The order of the low levels of NC¹¹⁺ at R = 0.5 bohr

Two electrons move in the continuum around fixed nuclei: N and C are a distance R apart, where R = 0.5. In atomic units Ĥ = h₁ + h₂ + 1/r₁₂, with h = −∇²/2 − 7/r_N − 6/r_C. Energies omit the nuclear repulsion, 42/0.5 = 84. The point group is C∞v, of whose rotations about the z axis only multiples of 45° are used to sort the states. Levels are numbered 1¹Σ⁺, 2¹Σ⁺, … in each sector. How much of their order can be proved?

Bounds are rounded outwards (lower ones down, upper ones up). Gaps come from the printed numbers.

The states of h below −4.43 are counted by the eigenvalues above 1 of its Birman–Schwinger kernel. Expanding that in 1300 Sturmians, with a bound on the rest, shows that eigenvalue number 30 is at most 0.962, so there are only 29: 9×σ + 6×π + 3×δ + φ. Gaussian orbitals |i⟩ approximate those, and 3×σ + 2×π more allow for correlation. Bounds on their residuals prove h ≥ Σ eᵢ|i⟩⟨i| − 4.43(1 − P), where P projects on all 36. These are the main ones used below, with their radius about the centre of charge, their mean inverse distance from each kind of centre (which shows where they sit) and their e:

orbital | √⟨r²⟩ | ⟨1/r_N⟩ | ⟨1/r_C⟩ | e
1σ | 0.308 | 5.97 | 2.99 | −37.846
2σ | 0.378 | 3.42 | 5.44 | −29.113
1π | 0.566 | 2.13 | 1.99 | −15.959
3σ | 0.794 | 1.87 | 1.50 | −13.213
4σ | 0.69 | 2.00 | 2.04 | −11.167

Without repulsion a configuration has its bare energy, the sum of its e. A state with an electron outside P is only known to lie above −37.846 − 4.43 = −42.276, a ceiling on every bound from these orbitals. Bazley's projection restores part of the repulsion: by Cauchy–Schwarz, 1/r₁₂ is at least the operator that is (Q r₁₂ Q)⁻¹ on a set Q of configurations and 0 elsewhere, so that replacement lowers every level. Here Q holds all 1296 products, and the true Ĥ in the same space gives upper bounds (24 s). Each gap is relative to the level's distance below the one-electron ion at −37.840.

level | leading configuration (uncertified) | its bare energy | lower | upper | gap
1¹Σ⁺ | (1σ)² 98% | −37.846 − 37.846 = −75.692 | −72.386 | −72.114 | 0.79%
1³Σ⁺ | 1σ 2σ over 99% | −37.846 − 29.113 = −66.959 | −65.011 | −64.971 | 0.15%
2¹Σ⁺ | 1σ 2σ 98% | −37.846 − 29.113 = −66.959 | −63.668 | −63.300 | 1.4%
3¹Σ⁺ | (2σ)² 98% | −29.113 − 29.113 = −58.226 | −55.263 | −54.934 | 1.9%
1³Π | 1σ 1π over 99% | −37.846 − 15.959 = −53.805 | −52.002 | −51.949 | 0.38%
1¹Π | 1σ 1π 99% | −37.846 − 15.959 = −53.805 | −51.748 | −51.607 | 1.0%
2³Σ⁺ | 1σ 3σ 99% | −37.846 − 13.213 = −51.059 | −49.619 | −49.586 | 0.28%
4¹Σ⁺ | 1σ 3σ 98% | −37.846 − 13.213 = −51.059 | −49.441 | −49.341 | 0.87%
3³Σ⁺ | 1σ 4σ 89% | −37.846 − 11.167 = −49.013 | −47.437 | −47.348 | 0.94%

The same calculation puts every other level at −47.295 or above, so exactly 4·1 + 1·2 + 3·3 + 1·6 = 21 states lie lower, counting each level's spin and spatial degeneracy. The proved order is 1¹Σ⁺ < 1³Σ⁺ < 2¹Σ⁺ < 3¹Σ⁺ < 1³Π < 1¹Π < 2³Σ⁺ < 4¹Σ⁺ < 3³Σ⁺.

Separate Temple–Lehmann bounds with correlated Gaussians narrow 1¹Σ⁺ to [−72.124264, −72.124150], 1³Σ⁺ to [−64.973181, −64.973073], 2¹Σ⁺ to [−63.31767, −63.31712] and 1³Π to [−51.95451, −51.95302].

Where one configuration makes up at least half of both a triplet and a singlet of the same symmetry, the best of these enclosures test Hund's rule. The means are those of the pure configuration in each spin:

configuration | levels | ⟨r₁₂⟩ | ⟨1/r₁₂⟩ | singlet − triplet | lower level
1σ 2σ | 1³Σ⁺, 2¹Σ⁺ | 0.563, 0.383 | 1.99, 3.71 | [1.655403, 1.656061] | triplet
1σ 1π | 1³Π, 1¹Π | 0.622, 0.565 | 1.89, 2.28 | [0.20502, 0.34751] | triplet
1σ 3σ | 2³Σ⁺, 4¹Σ⁺ | 0.781, 0.765 | 1.50, 1.79 | [0.145, 0.278] | triplet